Whole electrons as constraints: quartet IrO as its bond stretches, (13e, 9o)

The bond length is set to r = 1.73, 2.5, 2.9 and 3.5 Å. At each point H is the Coulomb Hamiltonian of 13 electrons in the 9 active orbitals of a ⁴A₂ CASSCF/def2-SVP (core potential on Ir) solution, with 6 inner orbitals (4 a₁, 1 b₁, 1 b₂) kept full. This finite model is defined by its integrals in double precision, and its lower bounds say nothing about the continuum.

The active orbitals are rotated to diagonalize their Löwdin population on one side of the bond, A (Ir), assigned to A if that exceeds ½, and made natural within each side. At 3.5 Å, A has orbitals 1, 2, 3, 4, 5 and 6 of these (C2v labels):
1 (a₂): Ir 5dδ
2 (b₁): Ir 5dπ
3 (a₁): Ir 5d
4 (b₂): Ir 5dπ
5 (a₁): Ir 5d
6 (a₁): Ir 6sσ
7 (b₂): O 2pπ
8 (a₁): O 2pσ
9 (b₁): O 2pπ

E(r) is H's lowest quartet eigenvalue, in millihartree (mEh) from −178.245 hartree, and the stretching energy is E(3.5 Å) − E(1.73 Å). Do the density-matrix lower bounds share out fractions of an electron, and what does it buy to forbid that?

Energy bounds are rounded outwards (lower ones down, upper ones up). The gaps and percentages that follow come from the printed numbers.

⟨H⟩ is linear in the one- and two-electron density matrices (the moments), so its minimum under conditions that every state obeys is a lower bound, here certified in interval arithmetic. The minimizing moments are called the optimum. With annihilators a, occupations n = a†a and their total N, ⟨B†B⟩ ≥ 0 for any linear combination B of monomials aa (D), a†a† (Q) or a†a (G). For aaa (T1) or a†aa (T2), the three-electron terms cancel in ⟨B†B + BB†⟩ ≥ 0. T2′ is ⟨B†B + CC†⟩ ≥ 0, where C is of type a†aa and B adds single annihilators to it. The moments are averaged over the quartet (Ψ's below, too), and obey the sum rules ⟨S²⟩ = 15/4 and ⟨X(N − 13)⟩ = 0 for X = 1 or a†a.

A count K, meaning a sum of occupations with integer coefficients, has integer eigenvalues, so ⟨(K − j)(K − j − 1)⟩ ≥ 0 for every whole j. This cut is linear in the moments. It says that if ⟨K⟩ has the fractional part f, then K's variance is at least f(1 − f), where G only asks for 0.

Full CI gives a numerically exact trial state Ψ, and a stretching energy of 102.756 mEh. Each lower bound below is followed by its gap to the trial energy, as a share of that. N_A counts the active electrons on A, and is listed by its mean and variance (rounded and uncertified). A ! marks a variance that no state could have.
r | E ≤ | N_A in Ψ | E ≥ by DQG | its N_A | E ≥ by DQG+T1+T2′ | its N_A
1.73 Å | −0.05 | 8.522, 0.437 | −17.58 (17%) | 8.530, 0.382 | −3.70 (3.6%) | 8.527, 0.413
2.5 Å | 90.43 | 8.814, 0.201 | 50.6 (39%) | 8.743, 0.135 ! | 72.22 (18%) | 8.752, 0.148 !
2.9 Å | 102.47 | 8.965, 0.046 | 77.0 (25%) | 8.836, 0.060 ! | 87.60 (14%) | 8.833, 0.045 !
3.5 Å | 102.706 | 8.996, 0.007 | 90.21 (12%) | 8.870, 0.017 ! | 93.83 (8.6%) | 8.864, 0.009 !
So at 3.5 Å, DQG and DQG+T1+T2′ share the charge between the sides as no state or mixture of states could.

At 3.5 Å, Ψ has the leading weights |222111211⟩ 0.993, |222110221⟩ 0.0048, |222112201⟩ 0.0011, |221111221⟩ 0.00073 (digits are occupations), and the mean occupations 2.00, 2.00, 2.00, 1.00, 1.00, 1.00, 2.00, 1.00, 1.00. The DQG optimum has 1.81, 1.81, 1.80, 1.17, 1.17, 1.11, 1.99, 1.08, 1.05. A search over coefficients 0 and ±1 now adds, at first one at a time, cuts that are violated by over 0.001 (n with no arrow counts both spins). Each line describes the optimum under the cuts above it, only the first few are shown, and a sum marked ≈ was taken before rounding. From DQG, each line's cut is the best of up to six tried, except an opening one for N_A.

From DQG, where E ≥ 90.21:
K = N_A = n₁ + n₂ + n₃ + n₄ + n₅ + n₆ has the mean 8.870 and the variance 0.017, below 0.870×0.130 = 0.113 (in Ψ, 8.996 and 0.007). Imposing ⟨(K − 8)(K − 9)⟩ ≥ 0 gives E ≥ 92.99, with 22% of the gap closed.
K = n₁ + n₂ + n₃ + n₄ + n₅ − n₇ − n₈ − n₉ has the mean 3.502 and the variance 0.132, below 0.502×0.498 = 0.250 (in Ψ, 3.995 and 0.010). Imposing ⟨(K − 3)(K − 4)⟩ ≥ 0 gives E ≥ 94.92, with 38% of the gap closed so far.
K = n₁ + n₂ + n₅ has the mean 4.575 and the variance 0.196, below 0.575×0.425 = 0.244 (in Ψ, 5.000 and 0.000). Imposing ⟨(K − 4)(K − 5)⟩ ≥ 0 gains next to nothing.
K = n₂ + n₃ + n₄ has the mean 4.552 and the variance 0.226, below 0.552×0.448 = 0.247 (in Ψ, 4.999 and 0.001). Imposing ⟨(K − 4)(K − 5)⟩ ≥ 0 gains next to nothing.
K = n₆ + n₇ + n₈ + n₉ has the mean 5.486 and the variance 0.238, below 0.486×0.514 = 0.250 (in Ψ, 5.001 and 0.001). Imposing ⟨(K − 5)(K − 6)⟩ ≥ 0 gives E ≥ 95.02, with 38% of the gap closed so far.

From DQG+T1+T2′, where E ≥ 93.83:
K = N_A = n₁ + n₂ + n₃ + n₄ + n₅ + n₆ has the mean 8.864 and the variance 0.009, below 0.864×0.136 = 0.118 (in Ψ, 8.996 and 0.007). Imposing ⟨(K − 8)(K − 9)⟩ ≥ 0 gives E ≥ 98.98, with 58% of the gap closed.
K = n₁ + n₂ + n₃ + n₄ + n₅ − n₇ − n₈ − n₉ has the mean 3.762 and the variance 0.077, below 0.762×0.238 = 0.181 (in Ψ, 3.995 and 0.010). Imposing ⟨(K − 3)(K − 4)⟩ ≥ 0 gives E ≥ 100.716, with 78% of the gap closed so far.

At 2.5 Å, the orbitals are 1 [Ir 5dδ, a₂], 2 [σ on Ir, a₁], 3 [Ir 5dπ, b₁], 4 [Ir 5dπ, b₂], 5 [Ir 5dδ, a₁], 6 [σ on Ir, a₁], 7 [O 2pπ, b₁], 8 [O 2pπ, b₂] and 9 [O 2pσ, a₁], with the first 6 on A. Ψ has the leading weights |221211211⟩ 0.314, |222111121⟩ 0.314, |221210212⟩ 0.084, |222110122⟩ 0.084, and the mean occupations 1.95, 1.93, 1.51, 1.51, 1.10, 0.81, 1.49, 1.49, 1.21. The DQG optimum has 1.70, 1.67, 1.54, 1.54, 1.42, 0.89, 1.51, 1.51, 1.24.

From DQG, where E ≥ 50.6:
K = N_A = n₁ + n₂ + n₃ + n₄ + n₅ + n₆ has the mean 8.743 and the variance 0.135, below 0.743×0.257 = 0.191 (in Ψ, 8.814 and 0.201). Imposing ⟨(K − 8)(K − 9)⟩ ≥ 0 gives E ≥ 52.4, with 4.5% of the gap closed.
K = n₆↓ + n₉↓ − n₅↓ has the mean 0.3770 and the variance 0.2328, below 0.3770×0.6230 = 0.2349 (in Ψ, 0.4592 and 0.2910). Imposing ⟨K(K − 1)⟩ ≥ 0 gains next to nothing.

From DQG+T1+T2′, where E ≥ 72.22:
K = N_A = n₁ + n₂ + n₃ + n₄ + n₅ + n₆ has the mean 8.752 and the variance 0.148, below 0.752×0.248 = 0.186 (in Ψ, 8.814 and 0.201). Imposing ⟨(K − 8)(K − 9)⟩ ≥ 0 gives E ≥ 73.03, with 4.4% of the gap closed.

The lower bounds after up to 23 such cuts each (at most 12 a round), with the share of each gap that the cut for N_A alone closes, and that all of them close (– if the search found none violated by over 0.001 at the start, or there was no gap):
r | DQG and cuts | N_A alone | all cuts | DQG+T1+T2′ and cuts | N_A alone | all cuts
1.73 Å | −17.31 (17%) | – | 1.5% | −3.68 (3.5%) | – | 0.5%
2.5 Å | 52.4 (37%) | 4.5% (E ≥ 52.4) | 4.5% | 73.03 (17%) | 4.4% (E ≥ 73.03) | 4.4%
2.9 Å | 80.4 (21%) | 9.8% (E ≥ 79.5) | 13% | 92.78 (9.4%) | 27% (E ≥ 91.56) | 35%
3.5 Å | 95.04 (7.5%) | 22% (E ≥ 92.99) | 39% | 100.745 (1.9%) | 58% (E ≥ 98.98) | 78%

At 3.5 Å, DQG with cuts (13 s, the whole search included) is tighter than DQG+T1+T2′ without (5.4 s). In this orbital space the stretching energy is at least 90.21 − (−0.05) = 90.26 mEh by DQG, and at least 100.745 − (−0.05) = 100.795 by DQG+T1+T2′ and cuts.